The transverse-field Ising model on a polyhedron of 9 triangles and 3 pentagons, at Γ = 1

With Pauli matrices on 11 sites, H = C − Γ Σ Xᵢ and C = Σ J ZᵢZⱼ over 21 bonds:
J = 1 on the path 1–2–…–11, 1–7, 1–9, 2–4, 2–5, 3–5, 4–11, 6–10, 7–9, 7–10, 8–10, 9–11
Bound the lowest energy E₀.

Bounds are rounded outwards (lower ones down, upper ones up), and the values g(b) are rounded down before they are summed. Errors come from the printed bounds.

C is least, −9, in 26 configurations, such as {2,4,5,7,9,10} down, which frustrates 2–4, 2–5, 4–5, 7–9, 7–10, 9–10. So −9 − 11×1 = −20 ≤ E₀ ≤ −11, the energy with every X = 1. Give each site half of its bonds' energy, of size at most ½Σ|J|. Xᵢ anticommutes with that, so E₀ ≥ −5×√(1² + 1.5²) − 3×√(1² + 2²) − 3×√(1² + 2.5²) ≥ −23.800. That ignores frustration. Sharing out only 0.25C, and bounding the rest by C's minimum, E₀ ≥ −0.75×9 − 5×√(1² + 0.375²) − 3×√(1² + 0.5²) − 3×√(1² + 0.625²) ≥ −18.982.

No off-diagonal element is positive, so E₀ ≥ min Hψ/ψ over configurations, for any ψ > 0 (Barta). Take ψ = r^(C/2) with r = 0.734. If flipping site i raises C by 2bᵢ, then Hψ/ψ = Σ g(bᵢ) with g(b) = −b/2 − 0.734ᵇ, which is at least −2.714 at b = 5, −2.291 at 4, −1.896 at 3, −1.539 at 2, −1.234 at 1, −1 at 0, −0.863 at −1, −0.857 at −2, −1.029 at −3, −1.446 at −4, −2.194 at −5. The worst configuration at each value of C:
C | configurations | down spins of the worst | Hψ/ψ
−9 | 26 | {2,4,5,7,9,10} | 5g(3) + 3g(1) + 3g(0) ≥ −16.182
−7 | 114 | {2,4,6,9} | g(5) + g(3) + 3g(2) + 3g(1) + 3g(−1) ≥ −15.518
−5 | 246 | {2,7,9,10} | g(4) + 2g(3) + 5g(1) + g(−1) + 2g(−2) ≥ −14.83
−3 | 360 | {2,3,4,5,7,9,10} | 4g(3) + 3g(1) + 3g(−2) + g(−3) ≥ −14.886
−1 | 384 | {1,3,4,6} | 2g(3) + 3g(2) + g(1) + 2g(−1) + 3g(−3) ≥ −14.456
1 | 324 | {2…7,9} | 2g(3) + 4g(1) + g(−1) + 2g(−2) + g(−3) + g(−4) ≥ −13.78
3 | 236 | {1,4,5} | g(3) + 3g(2) + g(1) + 2g(−1) + 3g(−3) + g(−5) ≥ −14.754
5 | 138 | {1,3,4} | g(3) + 2g(2) + g(1) + g(0) + g(−1) + 4g(−3) + g(−5) ≥ −14.381
7 | 90 | {1,4} | g(4) + g(3) + g(0) + 2g(−1) + g(−2) + 4g(−3) + g(−5) ≥ −14.08
9 | 74 | {2,4} | 2g(2) + g(1) + g(0) + 2g(−1) + 2g(−3) + 3g(−5) ≥ −15.678
11 | 30 | {2,3} | g(2) + g(1) + 2g(0) + g(−1) + 3g(−3) + 3g(−5) ≥ −15.305
13 | 12 | {2} | g(4) + 2g(−1) + 2g(−2) + 3g(−3) + 3g(−5) ≥ −15.4
15 | 12 | {3} | g(3) + 3g(−2) + 4g(−3) + 3g(−5) ≥ −15.165
21 | 2 | {} | 5g(−3) + 3g(−4) + 3g(−5) ≥ −16.065
So Barta's bound is E₀ ≥ −16.182.

The eigenvector certifies −14.39580 ≤ E₀ ≤ −14.39579. It has mean X ≈ 0.78, and weight ≈ 0.24 on the 26 minima of C. Optimized Barta and Rayleigh bounds, with sizes counted after symmetry, and errors from that upper end relative to the 3.39579 that it gains below −11:
  log ψ ∝ C (1 parameter): −16.174 (52%) and −14.250 (4.3%)
  a weight per bond (6 parameters): −15.564 (34%) and −14.298 (2.9%)
  + ZᵢZⱼ at distance 2 (12 parameters): −14.895 (15%) and −14.379 (0.49%)
  + all ZᵢZⱼ (16 parameters): −14.777 (11%) and −14.3865 (0.27%)
  + any function of each bᵢ (24 parameters, 0.1 s): −14.535 (4.1%) and −14.3938 (0.059%)
Minimizing ⟨H⟩ subject only to ⟨O†O⟩ ≥ 0 needs no enumeration. It gives −14.901 (15%; 53 moments) with O spanned by 1 and single Paulis, −14.901 (15%; 124 moments) with bond ZZ too and −14.458 (1.8%; 810 moments, 0.8 s) with all bond strings.

The two simple lower bounds at other fields, each retuned, with wC shared out among the sites and the rest bounded by C's minimum:
Γ | w | anticommutation ≥ | r | Barta ≥ | E₀ ≤
0.25 | 0.05 | −11.51 | 0.55 | −10.38 | −9.63
3 | 0.7 | −38.95 | 0.8695 | −35.69 | −34.43
10 | 1 | −112.08 | 0.9537 | −110.99 | −110.48